Choosing moments to bound the energy of the dianion of [22]annulene in the Hubbard model

The neutral parent is C₂₂H₂₂, with the SMILES C1=CC=CC=CC=CC=CC=CC=CC=CC=CC=CC=C1. Its 22 carbons, numbered in that order, have one π orbital each, and the 22 bonds are 1–2–…–22 and 1–22. The Hamiltonian is H = −t Σ hᵢⱼ + U Σ nᵢ↑nᵢ↓, where hᵢⱼ = Σσ (c†ᵢσ cⱼσ + h.c.) hops along a bond. Here t = 1 and U = 8, so energies are in units of t.

E₀ is the lowest energy of this finite lattice model with 24 π electrons. Which of 11 families of constraints raise a lower bound on it most cheaply?

Bounds are rounded outwards (lower ones down, upper ones up), and in the table of candidates, shares between 1.5% and 2% are rounded down. Unless stated otherwise, gaps and percentages come from the printed numbers.

The Hückel levels are ±2, ±1.919 (twice), ±1.683 (twice), ±1.310 (twice), ±0.831 (twice) and ±0.285 (twice), so 24 free electrons leave an open shell, with two in the two orbitals at 0.285, at a total of −27.54. With the interaction, the best determinant found, which breaks spin symmetry with |n↑ − n↓| up to 0.94, gives E₀ ≤ 8.675, and a matrix-product state of bond dimension 200 gives E₀ ≤ 5.627. Their difference, 3.048, serves as the correlation energy.

A ground state makes the matrix ⟨A†B⟩ positive semidefinite for A, B in any list of operators, and has ⟨A†(Σnᵢ − 24)⟩ = 0, so the least ⟨H⟩ under these conditions is a lower bound. The first list has 1, cᵢσ, nᵢ, nᵢ↑nᵢ↓, cᵢ↑cᵢ↓, the spins Sᵢ and their adjoints. Averaging over spin rotations and the 44 permutations of the atoms that preserve H leaves 68 unknown moments, and the bound is −11.538. No state has the optimal moments found. They make atom 1 empty, single and double with probabilities p₀ = 0.000, p₁ = 0.909 and p₂ = 0.091, for which Cauchy–Schwarz limits √(⟨h₁₂⟩² + ⟨h₁,₂₂⟩²) to √(8p₁)(√p₀ + √p₂) = 0.81, yet they have √(1.252² + 1.252²) = 1.77.

At atom 1 the equations of motion are
  [c₁↑, H] = −c₂↑ − c₂₂↑ + 8n₁↓c₁↑,
  [n₁↓c₁↑, H] = 8n₁↓c₁↑ − (n₁↓c₂↑ − S⁻₁c₂↓ + c†₂↓c₁↑c₁↓) − (n₁↓c₂₂↑ − S⁻₁c₂₂↓ + c†₂₂↓c₁↑c₁↓).
They suggest some of these 11 candidates, each taken together with adjoints, spin-rotated images and i ↔ j:
- Hubbard operators: nᵢ↓cᵢ↑ on the 22 atoms
- bond hops: c†ᵢσ cⱼσ′ on the 22 bonds
- bond pairs: cᵢσ cⱼσ′ on the 22 bonds
- spin-dressed electrons: Sᶻᵢcⱼ↑ + S⁻ᵢcⱼ↓ on the 22 bonds
- charge-dressed electrons: nᵢcⱼ↑ on the 22 bonds
- pair-dressed holes: c†ⱼ↓cᵢ↑cᵢ↓ on the 22 bonds
- electron triples: cᵢ↑cᵢ↓cⱼ↑ on the 22 bonds
- spin twists: Sᵢ×Sⱼ on the 22 bonds
- distant spin dressings: Sᶻᵢcₖ↑ + S⁻ᵢcₖ↓ on the 22 pairs i, k two bonds apart
- distant charge dressings: nᵢcₖ↑ on the 22 pairs i, k two bonds apart
- three-site density matrices: ρ ⪰ 0 on the 22 connected triples

Each round tries every candidate left. The table gives the share of the remaining gap that it closes, and in brackets the moments that it adds. Of those that close at least 2% and a third of the round's largest share, the best per added moment is kept. A row ends when its family is kept. We stop after six rounds. Figures for sets whose bounds aren't printed use unrounded values.

candidate | round 1 | round 2 | round 3 | round 4 | round 5 | round 6
Hubbard operators | 79% (22)
bond hops | 72% (74) | 0% (73) | 0% (67) | 0% (67) | 0% (67) | 0.4% (66)
bond pairs | 51% (33) | 0% (32) | 6% (29) | 1% (29) | 0% (29) | 0% (29)
spin-dressed electrons | 0% (54) | 43% (72) | 25% (65)
charge-dressed electrons | 54% (54) | 16% (72) | 4% (65) | 5% (103) | 4% (103) | 4% (141)
pair-dressed holes | 48% (53) | 1% (72) | 7% (65) | 3% (103) | 2% (103) | 6% (140)
electron triples | 0% (36) | 0% (34) | 8% (29) | 4% (29)
spin twists | 0% (11) | 0% (11) | 1% (10) | 0% (10) | 0% (10) | 1% (10)
distant spin dressings | 0% (54) | 26% (72) | 11% (70) | 8% (109) | 5% (109)
distant charge dressings | 0% (54) | 5% (72) | 1% (70) | 1.7% (109) | 1% (109) | 1.5% (146)
three-site density matrices | 88% (46) | 59% (42)

round | added | moments | largest block | seconds for the kept set | E₀ ≥ | gap/correlation energy
1 | Hubbard operators | 90 | 12 | 0.1 | 2.014 | 119%
2 | three-site density matrices | 132 | 12 | 0.3 | 4.154 | 48%
3 | spin-dressed electrons | 197 | 23 | 0.7 | 4.518 | 36%
4 | electron triples | 226 | 23 | 0.8 | 4.558 | 35%
5 | distant spin dressings | 335 | 34 | 2.1 | 4.613 | 33%
6 | pair-dressed holes | 475 | 45 | 4.3 | 4.678 | 31%

The spin-dressed electrons work together with the Hubbard operators: they raise the bound by under 0.001 in round 1, but by 1.548 in round 2. Once the Hubbard operators are in, the gain from three-site density matrices falls from 15.170 to 2.140. Leaving one family out of the final set multiplies its gap by 1.31 (Hubbard operators), 1.44 (three-site density matrices), 1.24 (spin-dressed electrons), 1.01 (electron triples), 1.10 (distant spin dressings) and 1.07 (pair-dressed holes).

Here are some uncertified moments of the optima found, beside the symmetry-averaged trial state's. Spin correlations are left out where the energy needn't fix them yet.

moment | round 1 | round 2 | round 6 | trial state
⟨n₁↑n₁↓⟩ | 0.119 | 0.128 | 0.125 | 0.123
⟨h₁₂⟩ | 0.859 | 0.838 | 0.790 | 0.730
⟨S₁·S₂⟩ | – | −0.362 | −0.355 | −0.333

With the multipliers checked in interval arithmetic, the families kept give 4.678 ≤ E₀ ≤ 5.627. For other values of U, here is the bracket with the first list and Hubbard operators, and the share of it that one more family closes.

U | 1 | 2 | 4 | 16
E₀ ≤ | −21.325 | −15.890 | −7.028 | 24.707
E₀ ≥ | −21.993 | −17.320 | −9.712 | 20.844
bond hops | 0% | 0.1% | 0.2% | 0%
bond pairs | 0% | 0% | 0% | 0%
spin-dressed electrons | 35% | 41% | 41% | 46%
charge-dressed electrons | 7% | 10% | 10% | 34%
pair-dressed holes | 1% | 1% | 1% | 1%
electron triples | 0% | 0% | 0% | 0%
spin twists | 0% | 0% | 0% | 0%
distant spin dressings | 29% | 28% | 26% | 24%
distant charge dressings | 13% | 11% | 8% | 7%
three-site density matrices | 6% | 16% | 35% | 79%